A two-dimensional donor with Rashba and Dresselhaus couplings

In effective atomic units, H = ½p² + 3.2σ_xp_y − 2.8σ_yp_x − 1/r, with Pauli matrices σ. The Rashba and Dresselhaus constants are 3 and 0.2, with x along [110]. Enclose E, the second level with J_z = L_z + σ_z/2 ≡ 1/2 mod 2, in the 2D continuum.

Bounds are rounded outwards (lower ones down, upper ones up). Gaps and percentages come from the printed numbers.

Without the attraction, H₀ has the lowest band ½p² − √((3.2p_y)² + (2.8p_x)²). Its minimum is at |p| = 3.2, where the energy is E₀ = −3.2²/2 = −5.12.

Giving 0.085p² to the attraction puts its second level in this sector, n = 3/2, at −(2/9)/0.17. Then the band of H₀ − 0.085p² starts at −3.2²/1.66 = −512/83. Together, E ≥ −7.4759.

To prove E ≥ ε, show that H − ε has at most one negative eigenvalue. For a share t of the kinetic energy, write H − ε = [t(p² + λ²)/2 − 1/r] + W. The bracket is diagonal in the Sturmians, which are Coulomb functions with the common exponent λ and ⟨1/r⟩ = 1. Its entries are tλn − 1, with n = radial nodes + |m| + ½, so only the first few are negative. If W ≥ 0, then W ≥ WP(PWP)⁻¹PW for any projector P (Aronszajn), and with P on a few Sturmians that leaves a finite matrix.

Now P takes all Sturmians with n ≤ N. The upper bound is Rayleigh–Ritz's in the same shells, with its own λ, and both are checked in interval arithmetic.
N | functions | λ | t | lower | upper | gap/binding | seconds, given λ
3/2 | 4 | 3.5 | 0.15 | −7.0 | −0.2 | 8.8 | 0.008
5/2 | 9 | 3.5 | 0.12 | −6.56 | −5.13 | 1.9 | 0.008
9/2 | 25 | 3.5 | 0.085 | −6.13 | −5.72 | 0.53 | 0.009
13/2 | 49 | 3.5 | 0.072 | −5.961 | −5.847 | 0.15 | 0.01
19/2 | 100 | 3.5 | 0.067 | −5.8985 | −5.8828 | 0.020 | 0.02
27/2 | 196 | 3.5 | 0.066 | −5.88964 | −5.88866 | 0.0013 | 0.04
39/2 | 400 | 3.5 | 0.066 | −5.8890997 | −5.8890859 | 1.8e-5 | 0.2
49/2 | 625 | 3.5 | 0.066 | −5.88909267 | −5.88909230 | 4.8e-7 | 0.5
The binding energy obeys 0.76909230 ≤ E₀ − E ≤ 0.76909267, and relative gaps use its lower end. The earlier lower bound falls short of the best upper one by 206% (shared kinetic energy).

Keeping only the lowest angular momenta, at N = 27/2 and the same λ, with t searched afresh:
max abs(m) | its weight in ψ at N = 49/2 (uncertified) | lower | upper
0 | 0.0125 | −7.7 | −0.2
1 | 0.4002 | −6.82 | −4.95
2 | 0.3819 | −6.27 | −5.72
3 | 0.0964 | −6.11 | −5.75
4 | 0.0839 | −5.951 | −5.869

The best Ritz function's moments (uncertified) are ⟨1/r⟩ ≈ 1.47, ⟨r⟩ ≈ 0.937, ⟨σ_xp_y⟩ ≈ −2.32 and ⟨σ_yp_x⟩ ≈ 1.03.

Other levels, bounded the same way:
sector | level | lower | upper | level − E ≥ | ≤
J_z ≡ 1/2 mod 2 | 1 | −8.29383 | −8.29380 | −2.40474 | −2.40470

Varying a factor on the coupling:
factor | E₀ | binding at least | at most
0.3 | −0.4608 | 0.49059 | 0.49060
0.7 | −2.5088 | 0.71308 | 0.71309
1 | −5.12 | 0.76909 | 0.76910
1.4 | −10.0352 | 0.76033 | 0.76115
So the binding energy isn't monotonic in it.